Effective mass along ∇z from the ground state's density, in a body-centred orthorhombic lattice with space group Imm2

In the infinite continuum, H = −∇² + (∇²√ρ)/√ρ has ground state √ρ, where

ρ = 1 − 0.3 C₁ − 0.4 C₂ + 0.4 C₃
C₁ = cos x cos y
C₂ = cos y sin z
C₃ = cos x cos z

The coordinates are the phases of the reciprocal basis vectors, in which ∇² = ∂x² + 0.75∂y² + 1.25∂z². For small k along ∇z the lowest band is φ|k|². Bound φ = m/m*, which is also a mean-field condensate's superfluid fraction at this density.

Bounds are rounded outwards (lower ones down, upper ones up). Percentages come from the printed numbers.

For periodic u, the state √ρ exp(iκ(z + u)) has energy κ²J, where J = ⟨ρ|∇(z + u)|²⟩ is a mean over the cell. The best u is exact to order κ², so φ = min J/1.25. Subdividing the cell proves 0.13 ≤ ρ ≤ 1.87, so φ ≥ 0.13. By Cauchy–Schwarz, any conserved current also gives a lower bound. A uniform one gives φ ≥ 1/⟨1/ρ⟩ ≥ 0.86, and straight streamlines (Leggett) the mean of each line's harmonic mean, φ ≥ 0.91. At fixed z, ρ averages to 1, so no u(z) improves on φ ≤ 1.

Any u has a residual r = ∇·ρ∇(z + u), and correcting it would lower J by exactly ⟨r (−∇·ρ∇)⁻¹ r⟩. Replacing ρ there by its extremes puts the minimum between J − R/0.13 and J − R/1.87, where R = ⟨r (−∇²)⁻¹ r⟩. These eleven waves are needed, with −∇²f = tf:

wave | t | mean square
f₁ = cos y cos z | 2 | 1/4
f₂ = cos x sin z | 2.25 | 1/4
f₃ = cos x cos y | 1.75 | 1/4
f₄ = cos y sin z | 2 | 1/4
f₅ = cos x cos z | 2.25 | 1/4
f₆ = sin 2z | 5 | 1/2
f₇ = cos x cos 2y cos z | 5.25 | 1/8
f₈ = cos 2x cos y sin z | 6 | 1/8
f₉ = cos x cos y cos 2z | 6.75 | 1/8
f₁₀ = cos 2y sin 2z | 8 | 1/4
f₁₁ = cos 2x sin 2z | 9 | 1/4

∇z·∇C₁ = 0, ∇z·∇C₂ = 1.25 f₁ and ∇z·∇C₃ = −1.25 f₂. So u = 0 has r = −0.5 f₁ − 0.5 f₂ and R = 0.5²×(1/4)/2 + 0.5²×(1/4)/2.25 ≈ 0.05903, giving 0.636 ≤ φ ≤ 0.975, which gains nothing from below. Next vary u in f₁ and f₂.

−∇·(C₁∇f₁) = (5/8) f₅ + (11/8) f₇
−∇·(C₂∇f₁) = (5/8) f₆ + f₁₀
−∇·(C₃∇f₁) = (3/8) f₃ + (13/8) f₉
−∇·(C₁∇f₂) = (5/8) f₄ + (13/8) f₈
−∇·(C₂∇f₂) = (1/2) f₃ − (7/4) f₉
−∇·(C₃∇f₂) = (5/8) f₆ + (9/8) f₁₁

With coefficients c₁ and c₂, J = 1.25 + 0.25 c₁ + 0.25 c₂ + 0.5 c₁² + 0.5625 c₂². Near its minimum, u = −0.25 f₁ − 0.22 f₂ has J ≈ 1.1910 and
r = −0.005 f₂ − 0.0065 f₃ − 0.04125 f₄ − 0.046875 f₅ − 0.0075 f₆ − 0.103125 f₇ − 0.10725 f₈ + 0.3165 f₉ − 0.1 f₁₀ + 0.099 f₁₁.
Then R ≈ 0.003404 (its largest parts being 54% from f₉, 9.2% from f₁₀ and 8.0% from f₁₁), so 0.931 ≤ φ ≤ 0.952. The best u has the symmetry of ∇z·∇ρ, and all such waves up to a cutoff give:

symmetrized waves in u | J/1.25 ≤ | φ ≥ | φ ≤ | width/(1 − φ) | time
5 with t ≤ 2.25 | 0.953 | 0.933 | 0.952 | 37% | 0.8 ms
13 with t ≤ 6 | 0.952 | 0.935 | 0.951 | 32% | 0.9 ms
33 with t ≤ 12 | 0.9496 | 0.9481 | 0.9495 | 2.8% | 1 ms
74 with t ≤ 22 | 0.94932 | 0.94915 | 0.94931 | 0.32% | 2 ms
164 with t ≤ 38.25 | 0.949285 | 0.949268 | 0.949284 | 0.032% | 3 ms
364 with t ≤ 68 | 0.94928085 | 0.94928002 | 0.94928079 | 0.0015% | 8 ms

So 1.05342909 ≤ m*/m ≤ 1.05342995. Second order in ρ − 1 gives 1 − 0.05903/1.25, which is provably too high, by about 6.9% of 1 − φ. Along ∇x, φ lies in [0.9668, 0.9669], so that direction is lighter. Along ∇y, φ lies in [0.9735, 0.9736], so that direction is lighter.

Changing the modulation gives:

ρ | second order | certified φ
1 − 0.15 C₁ − 0.2 C₂ + 0.2 C₃ | 0.9882 | [0.9880, 0.9881]
1 − 0.4 C₂ + 0.4 C₃ | 0.9528 | [0.9505, 0.9506]
1 − 0.3 C₁ + 0.4 C₃ | 0.9778 | [0.9768, 0.9769]
1 − 0.3 C₁ − 0.4 C₂ | 0.9750 | [0.9738, 0.9739]